Bounds on Li₃⁷⁺ (isosceles triangle with apex angle 45°, R = 0.8 bohr) carried over from other molecules

Two electrons move in the continuum around fixed nuclei: Li(1) and Li(3) are each a distance R from Li(2), at an angle of 45°, where R = 0.8. In atomic units Ĥ = h₁ + h₂ + 1/r₁₂, with h = −∇²/2 − 3/r_Li(1) − 3/r_Li(2) − 3/r_Li(3). Energies omit the nuclear repulsion, 9/0.6123 + 2·9/0.8 ≈ 37.199. The point group is C2v, with Li(1) at (0, 0.31, −0.25), Li(2) at (0, 0, 0.49) and Li(3) at (0, −0.31, −0.25). How well do certified results for other charges and sizes bound the energy E of its lowest singlet and triplet, with no new integral?

Bounds are rounded outwards (lower ones down, upper ones up), with L/κ and its weighted sum rounded down and the cost of missing charge up. Percentages come from the printed numbers.

Let another molecule have the certified lower bound L, and fit on some of these centres when enlarged κ times. Scaling gives κT − ΣZ/r + 1/r₁₂ ≥ L/κ with its charges Z, where T is the kinetic energy. Averaging over equivalent placings shares those charges out. From a library of solved molecules of comparable charge and size, a linear program picks some, with weights w that use no more repulsion than Ĥ has (Σw ≤ 1), and leave a share t = 1 − Σwκ ≥ 0 of T. If charges totalling z are missing once w is rounded down, they and tT are bounded like a hydrogenic atom, which costs z²/t for singlets and 5z²/(8t) for triplets. Then E is at least Σ wL/κ less that cost. Each row names a molecule, its charges and the centres that it is put on, and κ is the first two centres' distance here over that in the molecule (rounded up if irrational).

singlets of diatomics | L | κ | Z at Li(1) | Z at Li(2) | L/κ | w
Li₂⁴⁺ (3, 3) on Li(1), Li(3) | −16.541 | 0.612293/0.8 ≈ 0.76537 | 3 | 0 | −21.612 | 0.161
Li₂⁴⁺ (3, 3) on Li(1), Li(2) | −13.512 | 0.8/1.25 = 0.64 | 1.5 | 3 | −21.113 | 0.362
B₂⁸⁺ (5, 5) on Li(1), Li(3) | −43.009 | 0.612293/0.6 ≈ 1.02049 | 5 | 0 | −42.146 | 0.203
N₂¹²⁺ (7, 7) on Li(1), Li(2) | −79.698 | 0.8/0.5 = 1.6 | 3.5 | 7 | −49.812 | 0.273
weighted sum |  | 0.99886404 | 2.9965 | 2.997 | −33.2768 | 0.999

With z = 2·0.0035 + 0.003 and t = 0.00113596, E ≥ −33.2768 − 0.0881 = −33.3649.

singlets of up to three centres | L | κ | Z at Li(1) | Z at Li(2) | L/κ | w
LiHe₂⁵⁺ (2, 3, 2) on Li(1), Li(2), Li(3) | −16.669 | 0.8/1 = 0.8 | 2 | 3 | −20.837 | 1/6
Li₂He⁶⁺ (3, 2, 3) on Li(1), Li(2), Li(3) | −21.232 | 0.8/1 = 0.8 | 3 | 2 | −26.540 | 2/3
ON¹³⁺ (8, 7) on Li(1), Li(2) | −99.721 | 0.8/0.4 = 2 | 4 | 7 | −49.861 | 1/6
weighted sum |  | 1 | 3 | 3 | −29.4764 | 1

No charge is missing, so E ≥ −29.4764. From above, the library's best singlet trial function for this shape, that of He₃⁴⁺ (2, 2, 2) on Li(1), Li(2), Li(3), with κ = 0.64, has T ≤ 4.391, 1/r₁₂ ≤ 1.123 and Σ1/r ≥ 3.063 at Li(1)/Li(3) and 2.376 at Li(2), so E ≤ 4.391/0.64² + (1.123 − 6·3.063 − 3·2.376)/0.64 ≤ −27.378.

triplets of diatomics | L | κ | Z at Li(1) | Z at Li(2) | L/κ | w
Li₂⁴⁺ (3, 3) on Li(1), Li(2) | −12.860 | 0.8/1.25 = 0.64 | 1.5 | 3 | −20.094 | 0.427
BBe⁷⁺ (5, 4) on Li(1), Li(3) | −32.201 | 0.612293/0.6 ≈ 1.02049 | 4.5 | 0 | −31.555 | 0.271
B₂⁸⁺ (5, 5) on Li(1), Li(3) | −38.708 | 0.612293/0.6 ≈ 1.02049 | 5 | 0 | −37.931 | 0.055
N₂¹²⁺ (7, 7) on Li(1), Li(2) | −73.831 | 0.8/0.5 = 1.6 | 3.5 | 7 | −46.145 | 0.245
weighted sum |  | 0.99795974 | 2.9925 | 2.996 | −30.5233 | 0.998

With z = 2·0.0075 + 0.004 and t = 0.00204026, E ≥ −30.5233 − 0.1106 = −30.6339.

triplets of up to three centres | L | κ | Z at Li(1) | Z at Li(2) | L/κ | w
LiHe₂⁵⁺ (2, 3, 2) on Li(1), Li(2), Li(3) | −14.874 | 0.8/1 = 0.8 | 2 | 3 | −18.593 | 0.0625
Li₂He⁶⁺ (3, 2, 3) on Li(1), Li(2), Li(3) | −18.411 | 0.8/1 = 0.8 | 3 | 2 | −23.014 | 37/48
B₂⁸⁺ (5, 5) on Li(1), Li(2) | −42.280 | 0.8/0.4 = 2 | 2.5 | 5 | −21.140 | 1/48
ON¹³⁺ (8, 7) on Li(2), Li(1) | −88.512 | 0.8/0.4 = 2 | 3.5 | 8 | −44.256 | 7/48
weighted sum |  | 1 | 3 | 3 | −25.7965 | 1

No charge is missing, so E ≥ −25.7965. From above, the library's best triplet trial function for this shape, that of He₃⁴⁺ (2, 2, 2) on Li(1), Li(2), Li(3), with κ = 0.64, has T ≤ 5.582, 1/r₁₂ ≤ 0.756 and Σ1/r ≥ 2.592 at Li(1)/Li(3) and 3.033 at Li(2), so E ≤ 5.582/0.64² + (0.756 − 6·2.592 − 3·3.033)/0.64 ≤ −23.708.

Solving this system directly shows the losses. In brackets is each bound's distance from the direct upper bound, relative to the ionization energy (the ion's ground energy, from a separate trial function, less this level's upper bound: −14.657 + 27.410 = 12.753 for ¹A₁, −14.657 + 23.729 = 9.072 for ³A₁):

spin | direct enclosure | direct, without electron repulsion | carried lower bounds | carried upper bound
singlet | [−27.4107818, −27.4107489] | −29.318 (15%) | −33.3649 (47%), −29.4764 (16%) | −27.378 (0.26%)
triplet | [−23.7292082, −23.7291505] | −24.932 (13%) | −30.6339 (76%), −25.7965 (23%) | −23.708 (0.23%)

The carried bounds alone put the triplet at least 1.5815 above the singlet.